Three different atoms in a one-dimensional trap

Atoms A, B and C of masses 6, 6 and 1 move on a continuous line, each in a harmonic trap with ħ = ω = 1. Pairs repel by gδ(x − x′), with g(AB) = 1, g(AC) = 10 and g(BC) = 3. E is the third level of even parity of the internal motion, without the centre of mass's ½.

Bounds are rounded outwards (lower ones down, upper ones up). Gaps come from the printed numbers.

In mass-scaled coordinates this is a plane oscillator, where a pair of reduced mass μ makes a δ line of strength γ = g√μ: 1√3 = 1.7321 for AB, 10√(6/7) = 9.2582 for AC and 3√(6/7) = 2.7775 for BC. Each ordering fills a wedge of angle φ, with cos²φ = 3 × (6/7)/6² = 1/14 (74.50°) for BAC, cos²φ = 3 × (6/7)/6² = 1/14 (74.50°) for ABC and cos²φ = (6/7) × (6/7)/1² = 36/49 (31.00°) for ACB. Free levels are 1, 3, 3, 3, 5, 5, 5, 5, …, and hard cores on all three pairs give 3 + 180°/74.50° in BAC, so 3 ≤ E ≤ 5.417.

In the free states with (2, 0), (1, 1) and (0, 2) quanta along and across AB, √π V = 1.7321 × [[1, 0, 0], [0, 0, 0], [0, 0, 1/2]] + 9.2582 × [[171/392, −0.1431, 39/392], [−0.1431, 39/196, 0.3252], [39/392, 0.3252, 339/392]] + 2.7775 × [[171/392, 0.1431, 39/392], [0.1431, 39/196, −0.3252], [39/392, −0.3252, 339/392]] ≈ [[6.982, −0.927, 1.197], [−0.927, 2.395, 2.108], [1.197, 2.108, 11.274]], with eigenvalues 1.659, 7.050 and 11.942, so first order estimates 3 + 7.050/√π = 6.978, beyond even the hard-core value.

Weinstein weakens each line by letting it act on only n Hermite modes. With G their free resolvent, each negative eigenvalue of 1/γ + G(ε) is a level lifted above ε. Take ε = 3.33 and the mode exp(−x²/2), which leaves 2.83 for the motion across. On one line G = Γ(−1.165)/2Γ(−0.665) = −0.7316. Between lines √π G = Σⱼ C(2j, j) 4⁻ʲ cos²ʲφ/(2j + 1 − ε):
AB and AC: −1/2.33 − (1/28)/0.33 + (3/1568)/1.67 + 0.000114/3.67 + 7.12×10⁻⁶/5.67 + …, so the whole series gives G = −0.3025
AB and BC: −1/2.33 − (1/28)/0.33 + (3/1568)/1.67 + 0.000114/3.67 + 7.12×10⁻⁶/5.67 + …, so G = −0.3025
AC and BC: −1/2.33 − (18/49)/0.33 + (486/2401)/1.67 + 0.124/3.67 + 0.0797/5.67 + …, so G = −0.7659.
On AB, AC and BC, 1/γ + G = [[0.5774 − 0.7316, −0.3025, −0.3025], [−0.3025, 0.1080 − 0.7316, −0.7659], [−0.3025, −0.7659, 0.3600 − 0.7316]], with eigenvalues −1.42, −0.014 and 0.282. Of four free levels under 3.33, two can stay, so E ≥ 3.33. At 3.38, [[−0.031, −0.289, −0.289], [−0.289, −0.501, −0.676], [−0.289, −0.676, −0.249]] lifts one of four, too few.

Rayleigh–Ritz with polynomials in each wedge's polar coordinates gives upper bounds. Gaps are relative to the shift from 3, about 1.59.
n | trial functions | lower | upper | gap | time
1 | hard cores | 3.33 | 5.42 | 131% | 90 ms
2 | 19 | 4.22 | 5.14 | 58% | 0.11 s
4 | 61 | 4.564 | 4.587 | 1.4% | 0.14 s
8 | 127 | 4.5824 | 4.5865 | 0.26% | 0.20 s
16 | 271 | 4.5854 | 4.5865 | 0.069% | 0.54 s
32 | 433 | 4.58614 | 4.58647 | 0.021% | 1.1 s
So 4.58614 ≤ E ≤ 4.58647. Eight modes give 4.028 without AB (whose trial ⟨V⟩ is 0.316), 3.905 without AC (whose trial ⟨V⟩ is 0.070) and 4.089 without BC (whose trial ⟨V⟩ is 0.101).

The same methods enclose the other low levels of this symmetry.
level | free | bounds (lower at n = 8) | all cores hard
lowest | 1 | [2.6900, 2.6914] | 1 + 180°/74.50° ≈ 3.416 in BAC
second | 3 | [3.298423, 3.298434] | 1 + 180°/74.50° ≈ 3.416 in ABC
fourth | 3 | [4.836704, 4.836741] | 3 + 180°/74.50° ≈ 5.416 in ABC
fifth | 5 | [5.283253, 5.283300] | 1 + 360°/74.50° ≈ 5.832 in BAC
sixth | 5 | [5.612792, 5.612803] | 1 + 360°/74.50° ≈ 5.832 in ABC

Scaling all couplings:
g(AB), g(AC), g(BC) | lower at n = 16 | upper
0.1, 1, 0.3 | 3.378879 | 3.378909
0.5, 5, 1.5 | 4.22588 | 4.22670
2, 20, 6 | 4.89738 | 4.89828
10, 100, 30 | 5.29543 | 5.29576